Uncertainty principles compared for a Coulomb-plus-quartic potential in three dimensions

A particle in three dimensions has H = −∇² + V with V = r⁴/2 − 16/r (ħ²/2m = 1). E₀ is its lowest energy with angular momentum ℓ = 3. Find which inequalities for the kinetic energy T bound E₀, and how well.

Bounds are rounded outwards (lower ones down, upper ones up). Gaps and percentages come from the rounded numbers as printed.

Writing ψ = r³Yf(r), with Y a spherical harmonic, makes f a radial function in 9 dimensions, with ∇²f = f″ + 8f′/r and weight r⁸.

The radial field r^q has divergence (q + 8)r^(q − 1), so Cauchy–Schwarz gives 4T⟨r^(2q)⟩ ≥ (q + 8)²⟨r^(q − 1)⟩². The power means ⟨r^k⟩^(1/k) grow with k.

Hardy, q = −1. T ≥ (49/4)⟨1/r²⟩, so H ≥ U = r⁴/2 − 16/r + 49/(4r²), and
  r²(U + 125/32) = r⁶/2 + 125r²/32 − 16r + 49/4 = (r − 6/5)²(r⁴/2 + 6r³/5 + 54r²/25 + 432r/125 + 80403/10000) + (20999/20000)(r − 4/5)² ≥ 0
gives E₀ ≥ −125/32 > −3.91.

Coulomb, q = 0. With s = 1/⟨1/r⟩, T ≥ 16/s², while ⟨r⁴⟩ ≥ s⁴ and ⟨1/r⟩ = 1/s. So ⟨H⟩ ≥ F = s⁴/2 − 16/s + 16/s², and
  s²(F + 3/2) = s⁶/2 + 3s²/2 − 16s + 16 = (s − 4/3)²(s⁴/2 + 4s³/3 + 8s²/3 + 128s/27 + 703/81) + (13/18)(s − 8/9)² ≥ 0
gives E₀ ≥ −3/2 = −1.5.

Heisenberg, q = 1. With s = √⟨r²⟩, T ≥ 81/(4s²). But ⟨1/r⟩ ≥ 1/s points the wrong way for −16/r, so the minimum of s⁴/2 − 16/s + 81/(4s²), about 0.8042, is not shown to be a bound. Numerically it lies above E₀.

Sharing T. A share α holds off the attraction, as αT − 16⟨1/r⟩ ≥ −4/α by q = 0, and the rest uses q = 1, with s = √⟨r²⟩ and T ≥ 81/(4s²). The best share is near 0.62. For α = 2/3 the rest is at least F = s⁴/2 + 27/(4s²), and
  s²(F − 16/3) = s⁶/2 − 16s²/3 + 27/4 = (1/2)s²(s² − 2)² + 2(s² − 11/6)² + 1/36 ≥ 0
gives E₀ ≥ −6 + 16/3 = −2/3 > −0.67.

Upper bound. The mean energy of any trial state is at least E₀. The state f = e^(−a²r²/2) has ⟨rⁿ⁺²⟩/⟨rⁿ⟩ = (n + 9)/(2a²) and ⟨r⟩ = 128/(35√π·a), and kinetic energy 9a²/2. So ⟨H⟩ = 9a²/2 + 99/(8a⁴) − 512a/(35√π), which has a minimum near a = 1.54, and a = 3/2 gives E₀ ≤ 81/8 + 22/9 − 768/(35√π) < 0.19.

So −0.67 ≤ E₀ ≤ 0.19, a gap of 7.9% of the kinetic energy (10.9). Numerically (uncertified) E₀ ≈ 0.089. On the same scale the lower bounds −3.91, −1.50 and −0.67 miss it by 37%, 15% and 7.0%, and the upper by 0.93%.